Is the CCSD density matrix that of any state? Singlet BeO at 2.7 Å, (8e, 8o)

The bond is stretched from 1.34 to 2.7 Å. H is the Coulomb Hamiltonian of 8 electrons in the 8 natural orbitals of a ¹A₁ CASSCF/cc-pVTZ solution, with 2 inner orbitals (2 a₁) kept full. This finite model is defined by its integrals in double precision, and its lower bounds say nothing about the continuum.

Orbitals (C2v labels; main atomic weights; outer means beyond the valence shells):
1 (a₁): O 2sσ
2 (b₁), 3 (b₂): O 2pπ
4 (a₁): σ; Be 2s 77%, O 2p 20%
5 (a₁): σ*; O 2p 79%, Be 2s 20%
6 (b₁), 7 (b₂): outer O pπ
8 (a₁): outer O sσ

The determinant Φ with occupations |22220000⟩ lies at −89.2442 hartree. E is H's lowest singlet eigenvalue, in millihartree (mEh) from there, and −E will be called the correlation energy. Which positivity conditions do the CCSD moments break, and does that take the CCSD energy below E?

Energy bounds are rounded outwards (lower ones down, upper ones up), and the Hartree–Fock, MP2, CCSD and CCSD(T) energies towards E. The bounds' gaps, and the percentages that follow, come from the printed numbers.

⟨H⟩ is linear in the one- and two-electron density matrices (the moments), so its minimum under conditions that every state obeys is a lower bound, here certified in interval arithmetic. The minimizing moments are called the optimum. With annihilators a, occupations n = a†a and their total N, ⟨B†B⟩ ≥ 0 for any linear combination B of monomials aa (D), a†a† (Q) or a†a (G). For aaa (T1) or a†aa (T2), the three-electron terms cancel in ⟨B†B + BB†⟩ ≥ 0. The moments are spin-invariant, and obey the sum rules ⟨X(N − 8)⟩ = ⟨XS_z⟩ = 0 for X = 1 or a†a.

Full CI (492 ¹A₁ functions) gives a state Ψ with the leading weights |22220000⟩ 0.902, |22202000⟩ 0.027, |22022000⟩ 0.018, |20222000⟩ 0.018, |21120110⟩ 0.0054, |21211100⟩ 0.0038. Ψ proves E ≤ −131.641 and is numerically exact, so a lower bound's gap to that is its own slack. MP2, CCSD (iterated from the CISD amplitudes) and CCSD(T) are floating-point values for the same H, on the restricted Hartree–Fock solution that Φ relaxes to. Its HOMO–LUMO gap is 0.37 hartree. In mEh from Φ, it lies at −14.536, MP2 at −108.598, CCSD at −127.543 and CCSD(T) at −131.593.

The CCSD moments are symmetrized matrix elements between its left (Λ) and right states. They obey the sum rules and give its energy, but since the two states differ, squares need not be positive. Like the optima, they are uncertified. In this selection, n with no arrow counts both spins, and S is an orbital's spin.
rounded mean of | Ψ | CCSD | DQG+T1+T2 | DQG
n₁ | 1.985 | 1.985 | 1.985 | 1.978
n₂, n₃ | 1.941 | 1.941 | 1.940 | 1.934
n₄ | 1.930 | 1.963 | 1.928 | 1.912
n₅ | 0.148 | 0.118 | 0.151 | 0.172
n₆, n₇ | 0.022 | 0.020 | 0.022 | 0.027
n₈ | 0.011 | 0.011 | 0.011 | 0.017
a†₅↑a†₅↓a₄↓a₄↑ | −0.160 | −0.114 | −0.161 | −0.170
a†₅↑a†₅↓a₂↓a₂↑ | −0.129 | −0.132 | −0.129 | −0.083
a†₆↑a†₆↓a₂↓a₂↑ | −0.059 | −0.058 | −0.059 | −0.064
S₂·S₆ | −0.009 | −0.009 | −0.009 | −0.010
S₄·S₅ | −0.006 | −0.006 | −0.007 | −0.005

An eigenvalue is the least value of a condition's mean square over B with coefficients of norm 1. For the CCSD moments:
condition | eigenvalue | its operator B
D | −0.00018 | 0.64 a₆↓a₆↑ + 0.64 a₇↓a₇↑ + 0.40 a₈↓a₈↑ − 0.14 a₅↓a₅↑ + …
Q | −0.00026 | 0.97 a†₄↑a†₄↓ + 0.10 a†₁↑a†₄↓ − 0.10 a†₁↓a†₄↑ − 0.10 a†₂↑a†₂↓ − 0.10 a†₃↑a†₃↓ + …
G | −0.00078 | 0.59 a†₄↑a₅↑ + 0.59 a†₄↓a₅↓ − 0.24 a†₂↑a₆↑ − 0.24 a†₂↓a₆↓ − 0.24 a†₃↑a₇↑ + …
T1 | −0.00015 | 0.62 a₇↑a₅↓a₄↑ − 0.54 a₇↑a₅↑a₄↓ − 0.44 a₅↓a₅↑a₃↑ − 0.14 a₈↑a₇↑a₁↓ − 0.13 a₇↑a₆↑a₂↓ + …
T2 | −0.00090 | 0.50 a†₄↓a₅↓a₄↑ − 0.32 n₄↑a₅↑ − 0.30 n₅↓a₅↑ − 0.27 a†₂↑a₆↑a₄↑ − 0.27 a†₃↑a₇↑a₄↑ + …

CCSD violates D, for example on orbitals 2 [O 2pπ], 4 [σ], 5 [σ*] and 6 [outer O pπ]. Take B₁ = a₄↑a₂↑ and B₂ = a₆↑a₅↑.
rounded mean of | Ψ | CCSD
B₁†B₁ = n₂↑n₄↑ | 0.93716 | 0.95311
B₂†B₂ = n₅↑n₆↑ | 0.00186 | 0.00079
B₁†B₂ = a†₂↑a†₄↑a₆↑a₅↑ | 0.02726 | 0.02814
In the last column the cross term's size exceeds the Cauchy–Schwarz limit √(0.95311×0.00079) = 0.02744. For B = B₁ − 30B₂, ⟨B†B⟩ = 0.95311 + 900×0.00079 − 60×0.02814 = −0.02429, against 0.97556 in Ψ.

CCSD violates Q, for example on orbitals 2 [O 2pπ], 4 [σ], 5 [σ*] and 6 [outer O pπ]. Take B₁ = a†₅↑a†₆↑ and B₂ = a†₂↑a†₄↑.
rounded mean of | Ψ | CCSD
B₁†B₁ = (1−n₅↑)(1−n₆↑) = 1 − n₅↑ − n₆↑ + n₅↑n₆↑ | 0.91677 | 0.93174
B₂†B₂ = (1−n₂↑)(1−n₄↑) = 1 − n₂↑ − n₄↑ + n₂↑n₄↑ | 0.00169 | 0.00078
B₁†B₂ = a₆↑a₅↑a†₂↑a†₄↑ = a†₂↑a†₄↑a₆↑a₅↑ | 0.02726 | 0.02814
In the last column the cross term's size exceeds the Cauchy–Schwarz limit √(0.93174×0.00078) = 0.02696. For B = B₁ − 28B₂, ⟨B†B⟩ = 0.93174 + 784×0.00078 − 56×0.02814 = −0.03258, against 0.71517 in Ψ.

CCSD violates G, for example on orbitals 4 [σ], 5 [σ*] and 8 [outer O sσ]. Take B₁ = a†₈↑a₄↓, B₂ = a†₅↑a₄↓ and B₃ = a†₄↑a₅↓.
rounded mean of | Ψ | CCSD
B₁†B₁ = n₄↓(1−n₈↑) = n₄↓ − n₄↓n₈↑ | 0.96010 | 0.97676
B₂†B₂ = n₄↓(1−n₅↑) = n₄↓ − n₄↓n₅↑ | 0.92117 | 0.93649
B₃†B₃ = (1−n₄↑)n₅↓ = n₅↓ − n₄↑n₅↓ | 0.03055 | 0.01378
B₁†B₂ = −n₄↓a†₅↑a₈↑ | 0.00184 | 0.00188
B₁†B₃ = a†₄↓a₈↑a†₄↑a₅↓ = a†₄↑a†₄↓a₈↑a₅↓ | 0.01043 | 0.01052
B₂†B₃ = a†₄↓a₅↑a†₄↑a₅↓ = −a†₄↑a†₄↓a₅↓a₅↑ | 0.16034 | 0.11357
For B = B₁ + 8B₂ − 64B₃, the last column gives ⟨B†B⟩ = 0.97676 + 64×0.93649 + 4096×0.01378 + 16×0.00188 − 128×0.01052 − 1024×0.11357 = −0.25716, against 19.55402 in Ψ.

The lower bounds L are:
conditions | L | gap over −E | seconds
DQ | −1039.822 | 690% | 0.09
DQG | −147.444 | 12% | 0.1
DQG+T1 | −140.094 | 6.4% | 0.3
DQG+T1+T2 | −132.220 | 0.44% | 2.2
Each comes with an identity ⟨H⟩ − L = a sum of squares, which holds for any moments that obey the sum rules. Split by condition, the certificates found give, in mEh:
certificate | moments | D | Q | G | T1 | T2 | rounding | ⟨H⟩ − L
DQ | Ψ | 372.717 | 535.464 | – | – | – | 0.000 | 908.181
DQ | CCSD | 379.052 | 533.227 | – | – | – | 0.000 | 912.279
DQG | Ψ | 3.630 | 1.736 | 10.437 | – | – | 0.000 | 15.803
DQG | CCSD | 3.650 | 3.241 | 13.011 | – | – | −0.001 | 19.901
DQG+T1 | Ψ | 1.108 | 0.901 | 3.322 | 3.120 | – | 0.002 | 8.453
DQG+T1 | CCSD | 1.015 | 2.305 | 6.143 | 3.087 | – | 0.001 | 12.551
DQG+T1+T2 | Ψ | 0.000 | 0.003 | 0.173 | 0.013 | 0.389 | 0.001 | 0.579
DQG+T1+T2 | CCSD | 0.000 | 0.960 | 1.292 | 0.012 | 2.414 | −0.001 | 4.677

CCSD is at least 4.098 mEh above E (about 3.1% of −E), although no state has its moments. CCSD(T) is at least 0.048 mEh above E (about 0.036% of −E). MP2 is at least 23.043 mEh above E (about 18% of −E).